Three quarks of masses 2, 8 and 8 with linear forces alone

In the 3D continuum (ħ = 1), with no exchange symmetry imposed, H = p₁²/4 + p₂²/16 + p₃²/16 + Σ rᵢⱼ. Bound the lowest energy E at zero total momentum.

Final and intermediate bounds are rounded outwards (lower ones down, upper ones up), with their coefficients rounded in the safe direction. Gaps come from the printed numbers.

1. Sharing the kinetic energy. Each of these momenta is conjugate to its pair's separation, and is squared using p₁ + p₂ + p₃ = 0:
k₁₂ = 0.7p₁ − 0.3p₂, k₁₂² = 0.7p₁² + 0.3p₂² − 0.21p₃²
k₁₃ = 0.7p₁ − 0.3p₃, k₁₃² = 0.7p₁² − 0.21p₂² + 0.3p₃²
k₂₃ = p₂/2 − p₃/2, k₂₃² = −p₁²/4 + p₂²/2 + p₃²/2
The kinetic energy is at least 0.194k₁₂² + 0.194k₁₃² + 0.09k₂₃², term by term:
p₁²: 0.7·0.194 + 0.7·0.194 − (1/4)·0.09 ≤ 1/4
p₂²: 0.3·0.194 − 0.21·0.194 + (1/2)·0.09 ≤ 1/16
p₃²: −0.21·0.194 + 0.3·0.194 + (1/2)·0.09 ≤ 1/16

2. The pairs. H is at least the sum of three pair Hamiltonians, each its ak² plus its potential. If φu > 0 and Q = r(h − ε)(φu)/φ ≥ 0, then h ≥ ε, by Barta's inequality. The polynomial u is the series solution of Q = 0, cut off and rounded down.
As 0.194 ≥ 1/5.16, pairs 12 and 13 are each at least h/5.16, with h = −∇² + 5.16r.
ε = 6.79, φ = exp(−3.3r): Q = −ru″ − (2 − 6.6r)u′ + (6.6 − 17.68r + 5.16r²)u.
Then u = 1 + 3.3r + 4.313r² + 2.684r³ gives Q ≥ 0.002r + 0.0054r² + 11.631r³ − 25.199r⁴ + 13.849r⁵ ≥ 0, as 25.199² ≤ 4·11.631·13.849.
As 0.09 ≥ 1/11.2, pair 23 is at least h/11.2, with h = −∇² + 11.2r.
ε = 11.52, φ = exp(−5r): Q = −ru″ − (2 − 10r)u′ + (10 − 36.52r + 11.2r²)u.
Then u = 1 + 5r + 10.58r² + 12.16r³ + 7.800r⁴ gives Q ≥ 0.08r² + 0.0184r³ + 64.412r⁴ − 148.67r⁵ + 87.36r⁶ ≥ 0, as 148.67² ≤ 4·64.412·87.36.
So E ≥ 6.79/5.16 + 6.79/5.16 + 11.52/11.2 ≥ 3.660.

3. A Gaussian. Take ψ = exp(−(2r₁₂² + 2r₁₃² + 5r₂₃²)/2), and read its coefficients as conductances, with Laplacian
L = [4, −2, −2; −2, 7, −5; −2, −5, 7].
With node 3 grounded, its inverse is [7, 2; 2, 4]/24.
The resistances Rᵢⱼ are 7 (12), 7 (13) and 4 (23), over 24. Each component of rᵢⱼ has the variance Rᵢⱼ/2, so ⟨r⟩ = 2√(R/π) and ⟨1/r⟩ = 2/√(πR), while ⟨pᵢ²⟩ = 3Lᵢᵢ/2. The kinetic energy is (3/4)(4/2 + 7/8 + 7/8) = 45/16, and Σ⟨r⟩ = 2(√7 + √7 + √4)/√(24π) ≤ 1.6795.

4. The upper bound. Stretching that state by t gives ⟨H⟩ ≤ 45/(16t²) + 1.6795t. At t = 1.5, E ≤ 3.770.

Result: 3.660 ≤ E ≤ 3.770. The gap is 8.8% of the trial state's kinetic energy, (45/16)/1.5² = 1.25. Exact pair levels, which guided each ε, would give 3.751, and a basis of Gaussians gives 3.760 (both uncertified).

Second case. With no exchange symmetry imposed, H = p₁²/4 + p₂²/16 + p₃²/16 + Σ (rᵢⱼ − 1/(10rᵢⱼ)).

1. Sharing the kinetic energy. As in the last case.

2. The pairs.
As 0.194 ≥ 1/5.16, pairs 12 and 13 are each at least h/5.16, with h = −∇² − 0.516/r + 5.16r.
ε = 6.02, φ = exp(−3.4r): Q = −ru″ − (2 − 6.8r)u′ + (6.284 − 17.58r + 5.16r²)u.
Then u = 1 + 3.14r + 3.91r² + 2.30r³ gives Q ≥ 0.004 + 0.04376r + 0.1052r² + 8.837r³ − 20.26r⁴ + 11.86r⁵ ≥ 0, as 20.26² ≤ 4·8.837·11.86.
As 0.09 ≥ 1/11.2, pair 23 is at least h/11.2, with h = −∇² − 1.12/r + 11.2r.
ε = 9.25, φ = exp(−4.5r): Q = −ru″ − (2 − 9r)u′ + (7.88 − 29.5r + 11.2r²)u.
Then u = 1 + 3.94r + 6.167r² + 4.547r³ gives Q ≥ 0.0052r + 0.00796r² + 20.800r³ − 65.067r⁴ + 50.926r⁵ ≥ 0, as 65.067² ≤ 4·20.800·50.926.
So E ≥ 6.02/5.16 + 6.02/5.16 + 9.25/11.2 = 2123/672 ≥ 3.159.

3. A Gaussian. Take ψ = exp(−(2r₁₂² + 2r₁₃² + 5r₂₃²)/2), and read its coefficients as conductances, with Laplacian
L = [4, −2, −2; −2, 7, −5; −2, −5, 7].
With node 3 grounded, its inverse is [7, 2; 2, 4]/24.
The resistances Rᵢⱼ are 7 (12), 7 (13) and 4 (23), over 24. The kinetic energy is (3/4)(4/2 + 7/8 + 7/8) = 45/16, Σ⟨1/r⟩ = 2√(24/π)·(1/√7 + 1/√7 + 1/√4) ≥ 6.9426, and Σ⟨r⟩ = 2(√7 + √7 + √4)/√(24π) ≤ 1.6795.

4. The upper bound. Stretching that state by t gives ⟨H⟩ ≤ 45/(16t²) + 1.6795t − 0.69426/t. At t = 1.4, E ≤ 3.291.

Result: 3.159 ≤ E ≤ 3.291. The gap is 9.2% of the trial state's kinetic energy, (45/16)/1.4² ≈ 1.43. Exact pair levels would give 3.255, and a basis of Gaussians gives 3.270 (both uncertified).